Spectral gap of a quantum graph with 13 vertices and 18 wires

The wires are AB, AC, CF, DK, EL, FG, GI, GJ, HM, IJ of length 1; AD, BD, BH, CE, DI, EH, FK, JK of length 2. The Hamiltonian is −d²/dx², with ψ continuous and outgoing slopes that add up to zero at each vertex, so λ₁ = 0. Bound the gap λ₂. How far does it rise when two vertices are merged?

Bounds are rounded outwards (lower ones down, upper ones up). Percentages and ratios come from the printed bounds.

Cutting EL or HM disconnects the graph, so rearrangement compares it only with an interval of the same length 26 (Nicaise): λ₂ ≥ π²/676 ≥ 0.0146.

From above, take ψ linear on each wire, with A = 1, B = 3, C = 1, D = −4, E = 10, F = −4, G = −7, H = 11, I = −7, J = −8, K = −6, L = 11, M = 12.

wire | ℓ | ∫ψ′² | ∫ψ | ∫ψ²
AB | 1 | 4 | 2 | 13/3
AC | 1 | 0 | 1 | 1
AD | 2 | 25/2 | −3 | 26/3
BD | 2 | 49/2 | −1 | 26/3
BH | 2 | 32 | 14 | 326/3
CE | 2 | 81/2 | 11 | 74
CF | 1 | 25 | −3/2 | 13/3
DI | 2 | 9/2 | −11 | 62
DK | 1 | 4 | −5 | 76/3
EH | 2 | 1/2 | 21 | 662/3
EL | 1 | 1 | 21/2 | 331/3
FG | 1 | 9 | −11/2 | 31
FK | 2 | 2 | −10 | 152/3
GI | 1 | 0 | −7 | 49
GJ | 1 | 1 | −15/2 | 169/3
HM | 1 | 1 | 23/2 | 397/3
IJ | 1 | 1 | −15/2 | 169/3
JK | 2 | 2 | −14 | 296/3
all | 26 | 329/2 | −2 | 3307/3

With its mean removed, λ₂ ≤ (329/2)/(3307/3 − (−2)²/26) = 12831/85970 ≤ 0.1493.

On all such functions, ∫ψ′² − 0.147∫ψ² has the diagonal (2.304, 1.755, 2.304, 2.157, 1.755, 2.304, 2.853, 1.755, 2.304, 2.304, 1.755, 0.951, 0.951) and the off-diagonals −1.0245 for ℓ = 1 and −0.549 for ℓ = 2. Of its pivots 2.30, 1.30, 1.69, 1.38, 1.56, 1.52, 2.16, 0.993, 1.37, −0.057, 71.8, 0.247, 0.0082, one is negative, so these functions' gap exceeds 0.147. The rest of a general ψ vanishes at the vertices, adds its energy without a cross term, and costs at least π²/4. By Cauchy–Schwarz, 1/λ₂ ≤ 1/0.147 + 4/π², so λ₂ ≥ 0.1387. Dividing the wires into equal elements, the same two arguments give:

length | nodes | lower | upper | width/upper | time
1 | 21 | 0.1429 | 0.1451 | 1.5% | 3 ms
1/2 | 47 | 0.14327 | 0.14381 | 0.38% | 2 ms
1/4 | 99 | 0.14334 | 0.14348 | 0.098% | 7 ms
1/8 | 203 | 0.143365 | 0.143399 | 0.024% | 30 ms

On a wire of length ℓ, a solution of energy k² is fixed by its end values, which allows an exact count. The number of levels below k² is Σ⌊kℓ/π⌋ plus the number of negative Gaussian pivots of the vertex matrix with diagonal Σ cot kℓ and off-diagonals −1/sin kℓ.

Here every kℓ is below π, so only the pivots count.

k | pivots, A to M | count
0.37864 | 6.09, 3.43, 4.46, 3.62, 4.10, 4.01, 5.72, 2.58, 3.58, −0.207, 143, 0.648, 7.6×10⁻⁵ | 1
0.37865 | 6.08, 3.43, 4.46, 3.62, 4.10, 4.01, 5.72, 2.58, 3.58, −0.208, 142, 0.648, −9.0×10⁻⁵ | 2

The count alone gives 0.1433682 ≤ λ₂ ≤ 0.1433759, and its lower bound is 9.8 times the first one.

Merging is one constraint, so the new gap lies between λ₂ and λ₃. The same count gives λ₃ ≤ 0.3983, and is repeated for eight of the 78 pairs, starting where the trial ψ differs most.

merged | trial ψ at its vertices | new λ₂ ≥ | new λ₂ ≤ | change of midpoint
J with M | −8, 12 | 0.28186 | 0.28187 | +97%
E with G | 10, −7 | 0.31688 | 0.31689 | +121%
D with E | −4, 10 | 0.23020 | 0.23021 | +61%
A with E | 1, 10 | 0.18275 | 0.18276 | +27%
C with I | 1, −7 | 0.18718 | 0.18719 | +31%
F with J | −4, −8 | 0.15403 | 0.15404 | +7.4%
E with H | 10, 11 | 0.14364 | 0.14365 | +0.19%
H with L | 11, 11 | 0.14337 | 0.14338 | unresolved

Among these, the largest rise is 121%, for E with G.